Five electrons on a sphere

Five electrons move on a continuous sphere of radius R = 0.3 bohr. In units of R and ħ²/mR², and with angular momenta l, H = Σ½lᵢ² + ΣV over ten pairs, with V = 0.3/r along the chord r. E is the lowest level of symmetry ⁴Dᵉ.

Bounds are rounded outwards (lower ones down, upper ones up). Gaps come from the printed numbers.

Shells l = 0, 1, 2, 3, … have energies 0, 1, 3, 6, … This symmetry first occurs in the configuration s²p²d, and has 1, 1, 7, 2, 3, 8, 11, … multiplets at kinetic energies 5, 7, 8, 9, 10, 11, 12, … So r ≤ 2 gives E ≥ 5 + 10 × 0.15 = 6.5.

In Legendre polynomials 1/r = ΣPₖ and r = 4/3 − (4/5)P₁ − (4/21)P₂ − (4/45)P₃ − … By exchange symmetry and angular momentum J, that state and the first of some other symmetries have these numbers of pairs.
pair | J | ⟨1/r⟩ = ⟨P₀⟩ + ⟨P₁⟩ + … | ⟨r⟩ | ⁴Dᵉ | ⁴Fᵉ | ²Gᵉ | ²Dᵉ
s², symmetric | 0 | 1 | 4/3 | 1 | 1 | 1 | 0
sp, antisymmetric | 1 | 1 − 1/3 = 2/3 | 8/5 | 3 | 3 | 3 | 3
sp, symmetric | 1 | 1 + 1/3 = 4/3 | 16/15 | 1 | 1 | 1 | 1
sd, antisymmetric | 2 | 1 + 0 − 1/5 = 4/5 | 48/35 | 3/2 | 3/2 | 3/2 | 0
sd, symmetric | 2 | 1 + 0 + 1/5 = 6/5 | 136/105 | 1/2 | 1/2 | 1/2 | 0
p², antisymmetric | 1 | 1 + 0 − 1/5 = 4/5 | 48/35 | 1 | 1 | 0 | 3
p², symmetric | 0 | 1 + 0 + 2/5 = 7/5 | 44/35 | 0 | 0 | 0 | 1/3
p², symmetric | 2 | 1 + 0 + 1/25 = 26/25 | 232/175 | 0 | 0 | 1 | 8/3
pd, antisymmetric | 1 | 1 − 1/15 + 1/5 − 9/35 = 92/105 | 48/35 | 9/10 | 0 | 0 | 0
pd, antisymmetric | 2 | 1 + 1/5 − 1/5 − 3/35 = 32/35 | 128/105 | 1/6 | 2/3 | 0 | 0
pd, antisymmetric | 3 | 1 − 2/5 + 2/35 − 3/245 = 158/245 | 1208/735 | 14/15 | 4/3 | 3/2 | 0
pd, symmetric | 3 | 1 + 2/5 + 2/35 + 3/245 = 72/49 | 736/735 | 0 | 0 | 1/2 | 0
For ⁴Dᵉ, first order is 5 + 0.3 × (1.0000 + 2.0000 + 1.3333 + 1.2000 + 0.6000 + 0.8000 + 0.7886 + 0.1524 + 0.6019), so E ≤ 7.543. Bazley's V ≥ Π(ΠV⁻¹Π)⁻¹Π, with Π projecting on this configuration, puts 1/⟨r⟩ for ⟨1/r⟩, giving 5 + 0.3 × (0.7500 + 1.8750 + 0.9375 + 1.0938 + 0.3860 + 0.7292 + 0.6563 + 0.1367 + 0.5679) ≈ 7.140, but the untouched levels start at 7, so only that much is proved.

Projecting V + c on all products under a kinetic cut leaves the others above cut − 10c. For example 1/(V + 1.4) ≈ 0.600 − 0.0795P₁ − 0.0602P₂ − 0.0477P₃ − … Against Rayleigh–Ritz there, relative to the Coulomb shift 2.51:
cut | multiplets | c | lower | upper | gap | time
8 | 2 | 0 | 7.198 | 7.538 | 14% | 50 ms
11 | 14 | 0.3 | 7.389 | 7.516 | 5.1% | 0.18 s
13 | 33 | 0.5 | 7.410 | 7.513 | 4.1% | 0.35 s
17 | 102 | 0.9 | 7.441 | 7.508 | 2.7% | 0.97 s
22 | 271 | 1.4 | 7.458 | 7.506 | 1.9% | 3.4 s
At the last cut c = 0 would give 7.422. Altogether 7.458 ≤ E ≤ 7.506. In the trial state's main configurations, the projected (and trial) state has weight 0.993 (0.990) in s²p²d, 0.004 (0.005) in sp²d² and 0.002 (0.002) in p⁴d, and its pairs average P₁ ≈ −0.120 (−0.122), P₂ ≈ −0.026 (−0.028) and P₃ ≈ −0.027 (−0.028).

The same method encloses those other symmetries' lowest levels.
symmetry | first in | first order | lowest level | against E
⁴Fᵉ | s²p²d | 5 + 0.3 × (1.0000 + 2.0000 + 1.3333 + 1.2000 + 0.6000 + 0.8000 + 0.6095 + 0.8599) ≈ 7.521 | [7.430, 7.487] | order undecided
²Gᵉ | s²p²d | 5 + 0.3 × (1.0000 + 2.0000 + 1.3333 + 1.2000 + 0.6000 + 1.0400 + 0.9673 + 0.7347) ≈ 7.663 | [7.530, 7.618] | 0.024 to 0.160 above
²Dᵉ | sp⁴ | 4 + 0.3 × (2.0000 + 1.3333 + 2.4000 + 0.4667 + 2.7733) ≈ 6.692 | [6.543, 6.625] | 0.833 to 0.963 below